Effective mass along ∇y from the ground state's density, in a base-centred orthorhombic lattice with space group Cmme

In the infinite continuum, H = −∇² + (∇²√ρ)/√ρ has ground state √ρ, where

ρ = 1 + 0.1 C₁ + 0.6 C₂
C₁ = cos z
C₂ = cos x sin y sin z

The coordinates are the phases of the reciprocal basis vectors, in which ∇² = ∂x² + 1.5∂y² + 2∂z². For small k along ∇y the lowest band is φ|k|². Bound φ = m/m*, which is also a mean-field condensate's superfluid fraction at this density.

Bounds are rounded outwards (lower ones down, upper ones up). Percentages come from the printed numbers.

For periodic u, the state √ρ exp(iκ(y + u)) has energy κ²J, where J = ⟨ρ|∇(y + u)|²⟩ is a mean over the cell. The best u is exact to order κ², so φ = min J/1.5. Subdividing the cell proves 0.39 ≤ ρ ≤ 1.61, so φ ≥ 0.39. By Cauchy–Schwarz, any conserved current also gives a lower bound. A uniform one gives φ ≥ 1/⟨1/ρ⟩ ≥ 0.94, and straight streamlines (Leggett) the mean of each line's harmonic mean, φ ≥ 0.95. At fixed y, ρ averages to 1, so no u(y) improves on φ ≤ 1.

Any u has a residual r = ∇·ρ∇(y + u), and correcting it would lower J by exactly ⟨r (−∇·ρ∇)⁻¹ r⟩. Replacing ρ there by its extremes puts the minimum between J − R/0.39 and J − R/1.61, where R = ⟨r (−∇²)⁻¹ r⟩. These six waves are needed, with −∇²f = tf:

wave | t | mean square
f₁ = cos x cos y sin z | 4.5 | 1/8
f₂ = sin 2y | 6 | 1/2
f₃ = cos 2x sin 2y | 10 | 1/4
f₄ = cos x cos y sin 2z | 10.5 | 1/8
f₅ = sin 2y cos 2z | 14 | 1/4
f₆ = cos 2x sin 2y cos 2z | 18 | 1/8

∇y·∇C₁ = 0 and ∇y·∇C₂ = 1.5 f₁. So u = 0 has r = 0.9 f₁ and R = 0.9²×(1/8)/4.5 ≈ 0.02250, giving 0.961 ≤ φ ≤ 0.991. Next vary u in f₁.

−∇·(C₁∇f₁) = (13/4) f₄
−∇·(C₂∇f₁) = (3/8) f₂ + (5/8) f₃ − (7/8) f₅ − (9/8) f₆

With coefficient c₁, J = 1.5 − 0.225 c₁ + 0.5625 c₁². Near its minimum, u = 0.2 f₁ has J ≈ 1.477500 and
r = −0.045 f₂ − 0.075 f₃ − 0.065 f₄ + 0.105 f₅ + 0.135 f₆.
Then R ≈ 0.000683 (its largest parts being 29% from f₅, 25% from f₂ and 21% from f₃), so 0.98383 ≤ φ ≤ 0.98472. The best u has the symmetry of ∇y·∇ρ, and all such waves up to a cutoff give:

symmetrized waves in u | J/1.5 ≤ | φ ≥ | φ ≤ | width/(1 − φ) | time
1 with t ≤ 4.5 | 0.98501 | 0.98383 | 0.98472 | 5.7% | 1 ms
3 with t ≤ 8 | 0.98489 | 0.98398 | 0.98467 | 4.4% | 5 ms
7 with t ≤ 12.5 | 0.98476 | 0.98416 | 0.98462 | 3.0% | 0.9 ms
17 with t ≤ 24 | 0.984506 | 0.984480 | 0.984500 | 0.13% | 0.9 ms
41 with t ≤ 42 | 0.98449433 | 0.98449336 | 0.98449410 | 0.0048% | 1 ms
92 with t ≤ 72 | 0.98449388 | 0.98449382 | 0.98449387 | 0.00032% | 6 ms

So 1.01575035 ≤ m*/m ≤ 1.01575041. Second order in ρ − 1 gives 1 − 0.02250/1.5, which is provably too high, by about 3.3% of 1 − φ. Along ∇x, φ lies in [0.9897, 0.9898], so that direction is lighter. Along ∇z, φ lies in [0.9740, 0.9741], so that direction is heavier.

Changing the modulation gives:

ρ | second order | certified φ
1 + 0.05 C₁ + 0.3 C₂ | 0.9963 | [0.9962, 0.9963]
1 + 0.6 C₂ | 0.9850 | [0.9845, 0.9846]
1 + 0.1 C₁ | 1 | 1